A rotating quantum dot: 4 spin-polarized electrons with angular momentum 8 at coupling 2

In the 2D continuum and in oscillator units, 4 spin-polarized electrons have H = Σ (pᵢ² + rᵢ²)/2 + Σ 2/rᵢⱼ, with six pairs. Bound the lowest energy E with total angular momentum 8.

Final and intermediate bounds are rounded outwards (lower ones down, upper ones up), with their coefficients rounded in the safe direction. Gaps come from the printed bounds.

1. No repulsion. Angular momentum 8 takes at least 8 quanta, so E ≥ 8 + 4 = 12.

2. A tangent. 1/r is convex in r², so 1/r ≥ 3/(2d) − r²/(2d³) for any d > 0, which leaves a solvable oscillator. The sum of rᵢⱼ² is the particle number times the sum of squared distances from the centre of mass, so only the relative modes soften, to a frequency Ω. Here Ω² = 1 − 8/d³ and the constant is 18/d. The 8 quanta cost 1 each in the centre of mass and Ω < 1 otherwise, so with zero-point motion the oscillators give at least 1 + 11Ω. At and near the optimized d:
d = 2.7: Ω = √(1 − 8/2.7³) ≥ 0.7704 and E ≥ 1 + 11·0.7704 + 18/2.7 ≥ 16.141
d = 3: Ω = √(1 − 8/3³) ≥ 0.8388 and E ≥ 1 + 11·0.8388 + 18/3 ≥ 16.226
d = 3.7: Ω = √(1 − 8/3.7³) ≥ 0.9176 and E ≥ 1 + 11·0.9176 + 18/3.7 ≥ 15.958

3. A determinant. Fill the unit oscillator's orbitals, labelled by right and left circular quanta: (0,0) (1,0) (3,0) (4,0) for all spins parallel. The pair distribution follows from the form factors ⟨a|e^(ik·r)|b⟩, quoted without e^(−x/2), where x = k²/2. Each mode contributes the Laguerre polynomial Lₙ(y) on the diagonal, and the squared modulus (m!/n!)y^(n−m)[Lₘ^(n−m)(y)]² between m < n quanta, with y = x/2. The squared form factors between different orbitals are x/2 for (0,0)(1,0); x³/48 for (0,0)(3,0); x⁴/384 for (0,0)(4,0); 3x²/8 − x³/8 + x⁴/96 for (1,0)(3,0); x³/12 − x⁴/48 + x⁵/768 for (1,0)(4,0); 2x − 3x² + 13x³/8 − 19x⁴/48 + 3x⁵/64 − x⁶/384 + x⁷/18432 for (3,0)(4,0).
The diagonal form factors sum to 4 − 4x + 9x²/8 − 5x³/48 + x⁴/384, whose square is 16 − 32x + 25x² − 59x³/6 + 407x⁴/192 − 49x⁵/192 + 77x⁶/4608 − 5x⁷/9216 + x⁸/147456.
Exchange removes the sum of all squared moduli, 4 − 3x + 7x²/2 − 9x³/8 + 19x⁴/64 − 7x⁵/128 + 7x⁶/1152 − x⁷/3072 + x⁸/147456.
Halving the rest, Σ⟨e^(ik·rᵢⱼ)⟩ = (6 − 29x/2 + 43x²/4 − 209x³/48 + 175x⁴/192 − 77x⁵/768 + 49x⁶/9216 − x⁷/9216)e^(−x). By Fourier transformation, xʲe^(−x) adds to ⟨rˢ⟩ the Gaussian's value times (−s/2)(1 − s/2)…(j − 1 − s/2).
In Σ⟨1/rᵢⱼ⟩ the powers of x count as 1, 1/2, 3/4, 15/8, … times √(π/2), which gives (6 − 29/4 + 129/16 − 1045/128 + 6125/1024 − 24255/8192 + 56595/65536 − 15015/131072)·√(π/2) ≤ 3.0307.
Its centre of mass isn't in the ground state, so the determinant is kept whole, with the oscillator energy 12, half of it kinetic.

4. The upper bound. Stretching that state by t gives ⟨H⟩ ≤ 6/t² + 6t² + 6.0614/t. At t = 1.12, E ≤ 17.722.

Result: 16.226 ≤ E ≤ 17.722. The gap is 26.1% of the trial energy's rise above step 1, 5.722.

The single tangent and the same determinant at other couplings, with gaps relative to the upper bound's rise above 12:
Coupling 0.4: 12.8775 ≤ 1 + 11·√(1 − 1.6/2.76³) + 3.6/2.76 ≤ E ≤ 6(1.025² + 1/1.025²) + 1.21228/1.025 ≤ 13.1974, a gap of 26.7%
Coupling 1.2: 14.5824 ≤ 1 + 11·√(1 − 4.8/2.9³) + 10.8/2.9 ≤ E ≤ 6(1.07² + 1/1.07²) + 3.63684/1.07 ≤ 15.5090, a gap of 26.4%
Coupling 3: 18.210 ≤ 1 + 11·√(1 − 12/3.1³) + 27/3.1 ≤ E ≤ 6(1.17² + 1/1.17²) + 9.0921/1.17 ≤ 20.368, a gap of 25.8%
Coupling 5: 21.961 ≤ 1 + 11·√(1 − 20/3.3³) + 45/3.3 ≤ E ≤ 6(1.27² + 1/1.27²) + 15.1535/1.27 ≤ 25.330, a gap of 25.3%
Coupling 10: 30.410 ≤ 1 + 11·√(1 − 40/3.8³) + 90/3.8 ≤ E ≤ 6(1.47² + 1/1.47²) + 30.307/1.47 ≤ 36.360, a gap of 24.4%

Second case. 4 electrons (3 up, 1 down) have H = Σ (pᵢ² + rᵢ²)/2 + Σ 2/rᵢⱼ, with six pairs.

1. No repulsion. As in the last case.

2. A tangent. As in the last case.

3. A determinant. Fill the unit oscillator's orbitals, labelled by right and left circular quanta: (0,0) (1,0) (2,0) for spin up; (5,0) for spin down. The squared form factors between different orbitals are x/2 for (0,0)(1,0); x²/8 for (0,0)(2,0); x − x²/2 + x³/16 for (1,0)(2,0).
The diagonal form factors sum to 4 − 4x + 11x²/8 − 5x³/24 + 5x⁴/384 − x⁵/3840, whose square is 16 − 32x + 27x² − 38x³/3 + 703x⁴/192 − 163x⁵/240 + 1873x⁶/23040 − 283x⁷/46080 + 41x⁸/147456 − x⁹/147456 + x¹⁰/14745600.
Exchange removes the sum of all squared moduli, 3 + 3x²/4 − x³/8 + x⁴/64 (spin up) and 1 − 5x + 35x²/4 − 20x³/3 + 505x⁴/192 − 563x⁵/960 + 89x⁶/1152 − 7x⁷/1152 + 41x⁸/147456 − x⁹/147456 + x¹⁰/14745600 (spin down).
Halving the rest, Σ⟨e^(ik·rᵢⱼ)⟩ = (6 − 27x/2 + 35x²/4 − 47x³/16 + 65x⁴/128 − 89x⁵/1920 + 31x⁶/15360 − x⁷/30720)e^(−x).
In Σ⟨1/rᵢⱼ⟩ the powers of x count as 1, 1/2, 3/4, 15/8, … times √(π/2), which gives (6 − 27/4 + 105/16 − 705/128 + 6825/2048 − 5607/4096 + 21483/65536 − 9009/262144)·√(π/2) ≤ 3.2107.
Its centre of mass isn't in the ground state, so the determinant is kept whole, with the oscillator energy 12, half of it kinetic.

4. The upper bound. Stretching that state by t gives ⟨H⟩ ≤ 6/t² + 6t² + 6.4214/t. At t = 1.13, E ≤ 18.043.

Result: 16.226 ≤ E ≤ 18.043. The gap is 30.1% of the trial energy's rise above step 1, 6.043.

The single tangent and the same determinant at other couplings, with gaps relative to the upper bound's rise above 12:
Coupling 0.4: 12.8772 ≤ 1 + 11·√(1 − 1.6/2.8³) + 3.6/2.8 ≤ E ≤ 6(1.026² + 1/1.026²) + 1.28428/1.026 ≤ 13.2676, a gap of 30.8%
Coupling 1.2: 14.5824 ≤ 1 + 11·√(1 − 4.8/2.9³) + 10.8/2.9 ≤ E ≤ 6(1.08² + 1/1.08²) + 3.85284/1.08 ≤ 15.7099, a gap of 30.4%
Coupling 3: 18.210 ≤ 1 + 11·√(1 − 12/3.1³) + 27/3.1 ≤ E ≤ 6(1.18² + 1/1.18²) + 9.6321/1.18 ≤ 20.827, a gap of 29.6%
Coupling 5: 21.961 ≤ 1 + 11·√(1 − 20/3.3³) + 45/3.3 ≤ E ≤ 6(1.28² + 1/1.28²) + 16.0535/1.28 ≤ 26.035, a gap of 29.0%
Coupling 10: 30.410 ≤ 1 + 11·√(1 − 40/3.8³) + 90/3.8 ≤ E ≤ 6(1.5² + 1/1.5²) + 32.107/1.5 ≤ 37.572, a gap of 28.0%

Those upper bounds use this case's own determinant. H doesn't involve spin, so every level of the more polarized first case also occurs here, and its upper bounds carry over. At coupling 2 that improves 18.043 to E ≤ 17.722.

Third case. 4 electrons (2 up, 2 down) have H = Σ (pᵢ² + rᵢ²)/2 + Σ 2/rᵢⱼ, with six pairs.

1. No repulsion. As in the last case.

2. A tangent. As in the last case.

3. A determinant. Fill the unit oscillator's orbitals, labelled by right and left circular quanta: (0,0) (1,0) for spin up; (3,0) (4,0) for spin down. The squared form factors between different orbitals are x/2 for (0,0)(1,0); 2x − 3x² + 13x³/8 − 19x⁴/48 + 3x⁵/64 − x⁶/384 + x⁷/18432 for (3,0)(4,0).
The diagonal form factors sum to 4 − 4x + 9x²/8 − 5x³/48 + x⁴/384, whose square is 16 − 32x + 25x² − 59x³/6 + 407x⁴/192 − 49x⁵/192 + 77x⁶/4608 − 5x⁷/9216 + x⁸/147456.
Exchange removes the sum of all squared moduli, 2 + x²/4 (spin up) and 2 − 3x + 5x²/2 − 13x³/12 + 5x⁴/16 − 11x⁵/192 + 7x⁶/1152 − x⁷/3072 + x⁸/147456 (spin down).
Halving the rest, Σ⟨e^(ik·rᵢⱼ)⟩ = (6 − 29x/2 + 89x²/8 − 35x³/8 + 347x⁴/384 − 19x⁵/192 + 49x⁶/9216 − x⁷/9216)e^(−x).
In Σ⟨1/rᵢⱼ⟩ the powers of x count as 1, 1/2, 3/4, 15/8, … times √(π/2), which gives (6 − 29/4 + 267/32 − 525/64 + 12145/2048 − 5985/2048 + 56595/65536 − 15015/131072)·√(π/2) ≤ 3.3181.
Its centre of mass isn't in the ground state, so the determinant is kept whole, with the oscillator energy 12, half of it kinetic.

4. The upper bound. Stretching that state by t gives ⟨H⟩ ≤ 6/t² + 6t² + 6.6362/t. At t = 1.13, E ≤ 18.234.

Result: 16.226 ≤ E ≤ 18.234. The gap is 32.2% of the trial energy's rise above step 1, 6.234.

The single tangent and the same determinant at other couplings, with gaps relative to the upper bound's rise above 12:
Coupling 0.4: 12.8772 ≤ 1 + 11·√(1 − 1.6/2.8³) + 3.6/2.8 ≤ E ≤ 6(1.03² + 1/1.03²) + 1.32724/1.03 ≤ 13.3096, a gap of 33.0%
Coupling 1.2: 14.5824 ≤ 1 + 11·√(1 − 4.8/2.9³) + 10.8/2.9 ≤ E ≤ 6(1.08² + 1/1.08²) + 3.98172/1.08 ≤ 15.8293, a gap of 32.6%
Coupling 3: 18.210 ≤ 1 + 11·√(1 − 12/3.1³) + 27/3.1 ≤ E ≤ 6(1.19² + 1/1.19²) + 9.9543/1.19 ≤ 21.099, a gap of 31.8%
Coupling 5: 21.961 ≤ 1 + 11·√(1 − 20/3.3³) + 45/3.3 ≤ E ≤ 6(1.3² + 1/1.3²) + 16.5905/1.3 ≤ 26.453, a gap of 31.1%
Coupling 10: 30.410 ≤ 1 + 11·√(1 − 40/3.8³) + 90/3.8 ≤ E ≤ 6(1.5² + 1/1.5²) + 33.181/1.5 ≤ 38.288, a gap of 30.0%

Those upper bounds use this case's own determinant. H doesn't involve spin, so every level of the more polarized first case also occurs here, and its upper bounds carry over. At coupling 2 that improves 18.234 to E ≤ 17.722.